Ising model on the square lattice, with J₁, J₃, J₄ and h

The infinite square lattice consists of the integer points (x, y), with metric R² = x² + y². Each site has a spin σ = ±1, and H = Σ J σᵢσⱼ − Σ h σᵢ, counting each pair once, with couplings labelled by symmetry class.

class | R² | example | pairs per site
1 | 1 | (0,0) to (1,0) | 2
3 | 4 | (0,0) to (2,0) | 2
4 | 5 | (0,0) to (2,1) | 4

Bound the ground-state energy per site, E₀, for (J₁, J₃, J₄, h) = (3, 1, −1, 1), (3, 1, 1, 17), (4, 1, −1, 13), (−3, 1, 1, 1), (−3, −1, 3, 15), (5, −1, −1, 13), (−5, 3, 3, 24), (6, 1, 1, 1) and (−3, 1, −1, 3).

With spatial averages M = ⟨σ⟩ and C = ⟨σᵢσⱼ⟩, the energy per site is E = 2J₁C₁ + 2J₃C₃ + 4J₄C₄ − hM. An inequality that holds in every state of a small cluster can be averaged over all the cluster's symmetry images. That makes it a linear constraint on these moments in any configuration, periodic or not. Below, a, b, c, … are the values on a cluster's sites, in order, and brackets give the classes of their pairs. Each step adds a constraint that the last optimum violates, and minimizes E again. The steps were picked from a wider search, with the final certificate known.

For (3, 1, −1, 1), E = −M + 6C₁ + 2C₃ − 4C₄. Term by term, E ≥ −13 at the moments (M, C₁, C₃, C₄) = (1, −1, −1, 1).
On the pair a (0,0), b (1,0) [in class 1], L₁ = ⟨(1−a)(1−b)⟩ = 1 − 2M + C₁ ≥ 0. It was −2 at the last optimum; now linear programming gives E ≥ −12 at (0, −1, −1, 1).
On the triangle a (0,0), b (2,0), c (1,2) [ab in class 3; ac, bc in 4], ⟨(a+b−c)²⟩ = 3 + 2C₃ − 4C₄ ≥ 1, as the sum is odd, so L₂ = 1 + C₃ − 2C₄ ≥ 0. It was −2; now E ≥ −8 at (0, −1, −1, 0).
On (0,0), (1,0), (2,0) [ab, bc in 1; ac in 3], (a+b+c)² ≥ 1 gives L₃ = 1 + 2C₁ + C₃ ≥ 0. It was −2, but (0, −1, 1, 1) still reaches −8.
On (0,0), (2,0), (0,1) [ac in 1; ab in 3; bc in 4], (a−b+c)² ≥ 1 gives L₄ = 1 + C₁ − C₃ − C₄ ≥ 0. It was −2; now E ≥ −21/4 at (1/4, −1/2, 0, 1/2).
On a (−1,−1), b (0,0), c (1,0), d (0,1) [bc, bd in 1; ab, cd in a further class 2, with R² = 2; ac, ad in 4], ⟨(b+c+d−a−1)²⟩ = 5 − 4M + 4C₁ − 4C₄ ≥ 1, so L₅ = 1 − M + C₁ − C₄ ≥ 0. It was −1/4; now E ≥ −5 at (0, −1/2, 0, 1/2).
The certificate is E + 5 = L₂ + 2L₃ + L₄ + L₅, in which no term is negative. From above, a search of periodic cells suggests σ = −1 only where 2x + y ≡ 0, 1 mod 4 (4-site cell). Per cell 6 of 8, 4 of 8 and 4 of 16 pairs are antiparallel, which matches the optimum, so E₀ = −5.
Relative to the ordering energy (a uniformly random configuration’s energy minus this one’s), 5, the gap went 160%, 140%, 60%, 60%, 5.0%, 0, and dropping one constraint reopens it to 27% (L₂), 60% (L₃), 40% (L₄) or 5.0% (L₅). For general couplings the multipliers are (2J₃ − J₁ − 6J₄ − h)/4 on L₂, (3J₁ + 2J₃ + 2J₄ − h)/4 on L₃, (J₁ − 2J₃ − 2J₄ − h)/2 on L₄ and h on L₅. Varying J₄ alone, the proof holds for −5 ≤ J₄ ≤ −1/3. Below −5 the structure is beaten by σ = +1 everywhere, with moments (1, 1, 1, 1).

For (3, 1, 1, 17), E = −17M + 6C₁ + 2C₃ + 4C₄. With L₁ to L₅, E ≥ −17 at (1, 1, −1, −1).
On (0,0), (2,1) [in class 4], L₆ = ⟨(1−a)(1−b)⟩ = 1 − 2M + C₄ ≥ 0. It was −2; now E ≥ −21/2 at (1/2, 0, −1, 0).
On (0,0), (2,0) [in class 3], L₇ = ⟨(1−a)(1−b)⟩ = 1 − 2M + C₃ ≥ 0. It was −1; now E ≥ −29/3 at (1/3, −1/3, −1/3, −1/3).
On a (−1,0), b (0,0), c (1,0), d (0,2) [ab, bc in 1; ac, bd in 3; ad, cd in 4], ⟨(a+b+c+d−1)²⟩ = 5 − 8M + 4C₁ + 4C₃ + 4C₄ ≥ 1, so L₈ = 1 − 2M + C₁ + C₃ + C₄ ≥ 0. It was −2/3; now E ≥ −17/2 at (1/2, 0, 0, 0).
The certificate is E + 17/2 = (17/4)L₁ + (9/4)L₆ + (1/4)L₇ + (7/4)L₈. Take σ = −1 only where x − y ≡ 0 mod 4 (4-site cell). Per cell 4 of 8, 4 of 8 and 8 of 16 pairs are antiparallel, which matches the optimum, so E₀ = −17/2.
Relative to the ordering energy, 17/2, the gap went 100%, 24%, 14%, 0, and dropping one constraint reopens it to 24% (L₁), 53% (L₆), 2.0% (L₇) or 14% (L₈). As C₁ = (1/2)L₁ − (1/2)L₆ − (1/2)L₇ + (1/2)L₈, any configuration within ε of E₀ has −2ε ≤ C₁ ≤ (2/7)ε.

For (4, 1, −1, 13), E = −13M + 8C₁ + 2C₃ − 4C₄. With L₁ to L₈, E ≥ −9 at (1/3, −1/3, −1/3, 1/3).
The certificate is E + 9 = 6L₁ + (3/2)L₂ + (1/2)L₃ + L₅. Take σ = −1 only where x − y ≡ 0 mod 3 (3-site cell). Per cell 4 of 6, 4 of 6 and 4 of 12 pairs are antiparallel, which matches the optimum, so E₀ = −9.
Relative to the ordering energy, 9, dropping one constraint reopens the gap to 8.9% (L₁) or 2.8% (L₅). Dropping just L₂ or L₃ costs nothing. The simpler choice of σ = +1 everywhere has moments (1, 1, 1, 1), so the certificate's nonzero term is L₃ = 4, and it lies (1/2)·4 = 2 above the lower bound.

For (−3, 1, 1, 1), E = −M − 6C₁ + 2C₃ + 4C₄. With L₁ to L₈, E ≥ −12 at (0, 1, −1, −1).
On the sites of L₃, (a−b+c)² ≥ 1 gives L₉ = 1 − 2C₁ + C₃ ≥ 0. It was −2; now E ≥ −8 at (0, 1, 1, −1).
On the sites of L₄, (b+c−a)² ≥ 1 gives L₁₀ = 1 − C₁ − C₃ + C₄ ≥ 0. It was −2; now E ≥ −20/3 at (0, 1/3, −1/3, −1).
On the sites of L₂, (a+b+c)² ≥ 1 gives L₁₁ = 1 + C₃ + 2C₄ ≥ 0. It was −4/3; now E ≥ −21/4 at (1/4, 1/2, 0, −1/2).
On the sites of L₅, ⟨(a−b+c+d−1)²⟩ = 5 − 4M − 4C₁ + 4C₄ ≥ 1, so L₁₂ = 1 − M − C₁ + C₄ ≥ 0. It was −1/4; now E ≥ −5 at (0, 1/2, 0, −1/2).
The certificate is E + 5 = 2L₉ + L₁₀ + L₁₁ + L₁₂. Take σ = −1 only where y ≡ 0, 1 mod 4 (4-site cell). Per cell 2 of 8, 4 of 8 and 12 of 16 pairs are antiparallel, which matches the optimum, so E₀ = −5.
Relative to the ordering energy, 5, the gap went 140%, 60%, 33%, 5.0%, 0, and dropping one constraint reopens it to 60% (L₉), 40% (L₁₀), 27% (L₁₁) or 5.0% (L₁₂). For general couplings the multipliers are (2J₃ − 3J₁ − 2J₄ − h)/4 on L₉, (2J₄ − J₁ − 2J₃ − h)/2 on L₁₀, (J₁ + 2J₃ + 6J₄ − h)/4 on L₁₁ and h on L₁₂. Varying h alone, the proof holds for 0 ≤ h ≤ 3.

For (−3, −1, 3, 15), E = −15M − 6C₁ − 2C₃ + 12C₄. With L₁ to L₁₂, E ≥ −59/5 at (1/5, 1/5, 1/5, −3/5).
On a (0,−1), b (2,0), c (3,0), d (0,1) [bc in 1; ad in 3; ab, bd in 4; ac, cd in a further class 7, with R² = 10], ⟨(a+b−c+d−1)²⟩ = 5 − 4M − 2C₁ + 2C₃ + 4C₄ − 4C₇ ≥ 1, so 2 − 2M − C₁ + C₃ + 2C₄ − 2C₇ ≥ 0. On the square a (1,−1), b (−1,0), c (2,1), d (0,2) [ab, ac, bd, cd in 4; ad, bc in 7], ⟨(a+b+c+d−1)²⟩ = 5 − 8M + 8C₄ + 4C₇ ≥ 1, so 1 − 2M + 2C₄ + C₇ ≥ 0. Adding these two with weights 1 and 2 cancels C₇ and leaves L₁₃ = 4 − 6M − C₁ + C₃ + 6C₄ ≥ 0. It was −4/5; now E ≥ −35/3 at (1/3, 1/3, 1/3, −1/3).
The certificate is E + 35/3 = (31/6)L₆ + (13/6)L₁₀ + (11/3)L₁₂ + (1/6)L₁₃. Take σ = −1 only where y ≡ 0 mod 3 (3-site cell). Per cell 2 of 6, 2 of 6 and 8 of 12 pairs are antiparallel, which matches the optimum, so E₀ = −35/3.
Relative to the ordering energy, 35/3, the gap went 1.1%, 0, and dropping one constraint reopens it to 16% (L₆), 15% (L₁₀), 6.3% (L₁₂) or 1.1% (L₁₃). The simpler choice of σ = +1 everywhere has moments (1, 1, 1, 1), so the certificate's nonzero term is L₁₃ = 4, and it lies (1/6)·4 = 2/3 above the lower bound.

For (5, −1, −1, 13), E = −13M + 10C₁ − 2C₃ − 4C₄. With L₁ to L₁₃, E ≥ −49/5 at (1/5, −3/5, 1/5, 1/5).
On a (0,0), b (1,0), c (2,0), d (0,1), e (1,1), add these lines, whose means follow the arrows:
  −(a + b + d + e) → −4M
  2de + ab + ad + bc + be → 6C₁
  −2cd → −2C₄
  ae − ce → 0, in class 2
Over 2⁵ states the least sum is −4, so L₁₄ = 2 − 2M + 3C₁ − C₄ ≥ 0. It was −2/5; now E ≥ −29/3 at (1/3, −1/3, 1/3, 1/3).
On a (0,0), b (1,0), c (0,1), d (1,1), e (2,1), f (1,2), g (2,2), add:
  −3(a + b + c + e + f + g) − 6d → −24M
  4(ab + ac + eg + fg) + 3(bd + cd + de + df) → 28C₁
  −2(bf + ce) → −4C₃
  −3(ae + af + bg + cg) → −12C₄
  3(bc + ef) − (ad + dg) − 2(be + cf) → 0, in class 2
Over 2⁷ states the least sum is −20, so L₁₅ = 5 − 6M + 7C₁ − C₃ − 3C₄ ≥ 0. It was −2/3; now E ≥ −19/2 at (1/2, 0, 1/2, 1/2).
The certificate is E + 19/2 = 5L₁ + (7/4)L₄ + (3/2)L₅ + (1/4)L₁₅. Take σ = −1 only where 2x + y ≡ 0 mod 4 (4-site cell). Per cell 4 of 8, 2 of 8 and 4 of 16 pairs are antiparallel, which matches the optimum, so E₀ = −19/2.
Relative to the ordering energy, 19/2, the gap went 3.2%, 1.8%, 0, and dropping one constraint reopens it to 13% (L₁), 7.4% (L₄), 2.3% (L₅) or 1.8% (L₁₅). As C₁ = −L₁ − (1/2)L₄ − L₅ + (1/2)L₁₅, any configuration within ε of E₀ has −(2/3)ε ≤ C₁ ≤ 2ε.

For (−5, 3, 3, 24), E = −24M − 10C₁ + 6C₃ + 12C₄. With L₁ to L₁₅, E ≥ −120/7 at (3/7, 3/7, −1/7, −1/7).
On a (1,−1), b (−1,0), c (1,0), d (3,0), e (0,1), f (2,1), g (0,2), k (2,2), add:
  −a − 2(b + d + e + f) − 3(c + g + k) → −18M
  −ac → −C₁
  2gk + bc + cd + ef → 5C₃
  2(cg + ck) + ab + ad + ae + af + bg + dk + ek + fg → 12C₄
  bf + de − (ag + ak) → 0, in class 7
Over 2⁸ states the least sum is −10, so L₁₆ = 10 − 18M − C₁ + 5C₃ + 12C₄ ≥ 0. It was −4/7; now E ≥ −256/15 at (7/15, 7/15, −1/15, −1/15).
The certificate is E + 256/15 = (52/5)L₆ + (2/5)L₇ + (74/15)L₉ + (2/15)L₁₆. Take σ = −1 only where 4x − y ≡ 0, 1, 4, 5 mod 15 (15-site cell). Per cell 8 of 30, 16 of 30 and 32 of 60 pairs are antiparallel, which matches the optimum, so E₀ = −256/15.
Relative to the ordering energy, 256/15, the gap went 0.45%, 0, and dropping one constraint reopens it to 0.96% (L₆), 1.6% (L₇) or 0.45% (L₁₆). Dropping just L₉ costs nothing. For general couplings the multipliers are (4h − 8J₁ − 16J₃ − 12J₄)/5 on L₆, (4J₁ + 8J₃ − 24J₄ + 3h)/10 on L₇, (h − 32J₁ − 4J₃ − 8J₄)/30 on L₉ and (2J₁ + 4J₃ + 8J₄ − h)/15 on L₁₆. Varying h alone, the proof holds for 68/3 ≤ h ≤ 26. Above 26 the structure is beaten by σ = +1 everywhere, with moments (1, 1, 1, 1).

For (6, 1, 1, 1), E = −M + 12C₁ + 2C₃ + 4C₄. With L₁ to L₁₆, E ≥ −14 at (0, −1, 1, −1).
The certificate is E + 14 = (3/2)L₃ + (1/2)L₈ + (17/2)(1 + C₁) + (7/2)(1 + C₄). Take σ = −1 only where x + y ≡ 0 mod 2 (2-site √2×√2 cell). Per cell 4 of 4, 0 of 4 and 8 of 8 pairs are antiparallel, which matches the optimum, so E₀ = −14.
The simpler choice of σ = +1 everywhere has moments (1, 1, 1, 1), so the certificate's nonzero terms are L₃ = 4, L₈ = 2, 1 + C₁ = 2 and 1 + C₄ = 2, and it lies (3/2)·4 + (1/2)·2 + (17/2)·2 + (7/2)·2 = 31 above the lower bound.

For (−3, 1, −1, 3), E = −3M − 6C₁ + 2C₃ − 4C₄. With L₁ to L₁₆, E ≥ −11 at (1, 1, 1, 1).
The certificate is E + 11 = 2L₂ + 3(1 − M) + 6(1 − C₁). Take σ = +1 everywhere. Per cell 0 of 2, 0 of 2 and 0 of 4 pairs are antiparallel, which matches the optimum, so E₀ = −11.
For general couplings the multipliers are −2J₄ on L₂, 2J₃ + 2J₄ on L₇, h − 4J₃ − 4J₄ on (1 − M) and −2J₁ on (1 − C₁). Varying h alone, the proof holds for h ≥ 0.

The searches whose results were kept took 0.9 s.